Weighted Anderson clusters for the spin-½ Heisenberg chain of linked tetrahedra

Each cell n ∈ ℤ has spins aₙ, bₙ, cₙ and dₙ of length ½ (ħ = 1), and

H = Σₙ [aₙ·bₙ + aₙ·cₙ + aₙ·dₙ + bₙ·cₙ + bₙ·dₙ + cₙ·dₙ + 0.75 dₙ·aₙ₊₁].

Bound the ground-state energy per cell, e, by sharing each coupling among its copies in a finite cluster, equally and then optimally.

Gaps come from the printed, rounded bounds.

If the translates of K add up to H, then e is at least K's lowest level. All bounds are verified and rounded outwards. On the consecutive sites a₁, b₁, c₁, d₁, a₂ (written a₁…a₂), equal shares give

K = a₁·b₁ + a₁·c₁ + a₁·d₁ + b₁·c₁ + b₁·d₁ + c₁·d₁ + (3/4) d₁·a₂.

The sectors of K begin at −(19 + 2√13)/16 ≈ −1.6382 for total spin ½ (5 multiplets), −0.664 for 3/2 (4) and 1.6875 for 5/2 (1). So e ≥ −1.639.

On a₁…a₃, equal shares give

K = (1/2) (a₁·b₁ + a₂·b₂ + a₁·c₁ + a₂·c₂ + a₁·d₁ + a₂·d₂ + b₁·c₁ + b₂·c₂ + b₁·d₁ + b₂·d₂ + c₁·d₁ + c₂·d₂) + (3/8) (d₁·a₂ + d₂·a₃).

The sectors of K begin at −1.611 for total spin ½ (42 multiplets), −1.238 for 3/2 (48), −0.672 for 5/2 (27), 0.373 for 7/2 (8) and 1.6875 for 9/2 (1). So e ≥ −1.611.

On average the two lowest multiplets have ⟨a₁·b₁⟩ = −0.25 and ⟨a₂·b₂⟩ = 0.00; ⟨a₁·c₁⟩ = −0.25 and ⟨a₂·c₂⟩ = 0.00; ⟨a₁·d₁⟩ = −0.23 and ⟨a₂·d₂⟩ = −0.53; ⟨b₁·c₁⟩ = −0.25 and ⟨b₂·c₂⟩ = −0.75; ⟨b₁·d₁⟩ = −0.23 and ⟨b₂·d₂⟩ = 0.00; ⟨c₁·d₁⟩ = −0.23 and ⟨c₂·d₂⟩ = 0.00; ⟨d₁·a₂⟩ = −0.24 and ⟨d₂·a₃⟩ = −0.44. To first order, moving part of a positive coupling to a copy with a higher mean raises the mean level, though the joint optimum need not follow this for every copy. Optimizing and rounding gives

K = 0.25 a₁·b₁ + 0.75 a₂·b₂ + 0.25 a₁·c₁ + 0.75 a₂·c₂ + 0.25 a₁·d₁ + 0.75 a₂·d₂ + 0.25 b₁·c₁ + 0.75 b₂·c₂ + 0.25 b₁·d₁ + 0.75 b₂·d₂ + 0.25 c₁·d₁ + 0.75 c₂·d₂ + 0.5 d₁·a₂ + 0.25 d₂·a₃.

The sectors of K begin at −1.589 for total spin ½, −1.374 for 3/2, −0.929 for 5/2, −0.066 for 7/2 and 1.6875 for 9/2. So e ≥ −1.589. This cluster's −1.588 in the table below uses the shares before rounding.

Matrix-product states of bond dimension χ give e ≤ −1.520 (χ = 2), −1.5644 (χ = 4), −1.5658 (χ = 8) and −1.5663 (χ = 16 to 48). For 14 of the 33 clusters tried, picked by their results, the table has the lower bound with equal shares, that level's total spin, and the bound with optimized shares. A gap is the distance to −1.5663 as a fraction of |e| ≈ 1.5663.

cluster | spins | states | equal shares | total spin | gap | optimized | gap | time
a₁…a₂ | 5 | 32 | −1.639 | degenerate | 4.6% | −1.639 | 4.6% | 0.02 s
d₁…a₃ | 6 | 64 | −1.639 | 0 | 4.6% | −1.639 | 4.6% | 0.02 s
a₁…c₂ | 7 | 128 | −1.639 | degenerate | 4.6% | −1.639 | 4.6% | 0.03 s
a₁…d₂ | 8 | 256 | −1.639 | degenerate | 4.6% | −1.639 | 4.6% | 0.02 s
a₁…a₃ | 9 | 512 | −1.611 | degenerate | 2.9% | −1.588 | 1.4% | 0.07 s
b₁…b₃ | 9 | 512 | −2.055 | ½ | 31% | −1.639 | 4.6% | 0.1 s
c₁…c₃ | 9 | 512 | −2.055 | ½ | 31% | −1.639 | 4.6% | 0.1 s
d₁…d₃ | 9 | 512 | −1.611 | degenerate | 2.9% | −1.588 | 1.4% | 0.07 s
d₁…a₄ | 10 | 1024 | −1.601 | 0 | 2.2% | −1.588 | 1.4% | 0.1 s
a₁…c₃ | 11 | 2048 | −1.611 | degenerate | 2.9% | −1.588 | 1.4% | 0.2 s
a₁…d₃ | 12 | 4096 | −1.607 | degenerate | 2.6% | −1.588 | 1.4% | 0.9 s
a₁…a₄ | 13 | 8192 | −1.598 | degenerate | 2.0% | −1.5742 | 0.50% | 0.7 s
d₁…d₄ | 13 | 8192 | −1.598 | degenerate | 2.0% | −1.5742 | 0.50% | 0.8 s
a₁…b₄ | 14 | 16384 | −1.816 | 0 | 16% | −1.5742 | 0.50% | 7 s

So −1.5742 ≤ e ≤ −1.5663. The lower bound comes from the row d₁…d₄, whose shares are listed below. Optimized, a₁…a₃ already beats the −1.598 of 13 spins with equal shares. The cluster b₁…b₃, which cuts a₁·b₁, a₁·c₁, a₁·d₁ on the left and a₃·c₃, a₃·d₃, b₃·c₃, b₃·d₃ on the right, leaves an optimized gap of 0.0727, which is 3.4 times the 0.0217 of a₁…a₃, which cuts d₀·a₁ on the left and a₃·b₃, a₃·c₃, a₃·d₃ on the right. On a₁…a₃ optimizing gains 0.023. With the rest kept equal, reweighting aₙ·bₙ, aₙ·cₙ, aₙ·dₙ, bₙ·cₙ, bₙ·dₙ and cₙ·dₙ alone recovers 91% of the unrounded gain; dₙ·aₙ₊₁ alone, 66% (separate gains need not add up).

On d₁…d₄, the rounded shares below, listed from left to right, prove e ≥ −1.5742. At the optimum, some state of the lowest level gives all copies of a term one mean. The means are uncertified.

term | copies' means at equal shares (averaged over several lowest states) | new shares | common mean at the optimum | trial state
aₙ·bₙ | 0.00, 0.00, −0.23 | 0.36, 0.5, 0.14 | 0.000 | −0.0001
aₙ·cₙ | 0.00, 0.00, −0.23 | 0.36, 0.5, 0.14 | 0.000 | 0.0001
aₙ·dₙ | −0.52, −0.63, −0.23 | 0.42, 0.5, 0.08 | −0.632 | −0.663
bₙ·cₙ | −0.75, −0.75, −0.25 | 0.39, 0.44, 0.17 | −0.750 | −0.750
bₙ·dₙ | 0.00, 0.00, −0.25 | 0.45, 0.44, 0.11 | 0.000 | 0.0001
cₙ·dₙ | 0.00, 0.00, −0.25 | 0.45, 0.44, 0.11 | 0.000 | −0.0001
dₙ·aₙ₊₁ | −0.45, −0.27, −0.21 | 0.15, 0.38, 0.22 | −0.256 | −0.205

Periodic rings have the uncertified energies per cell −1.6382 for 2 cells (below [−1.5742, −1.5663]), −1.5878 for 3 (below) and −1.574162 for 4 (inside).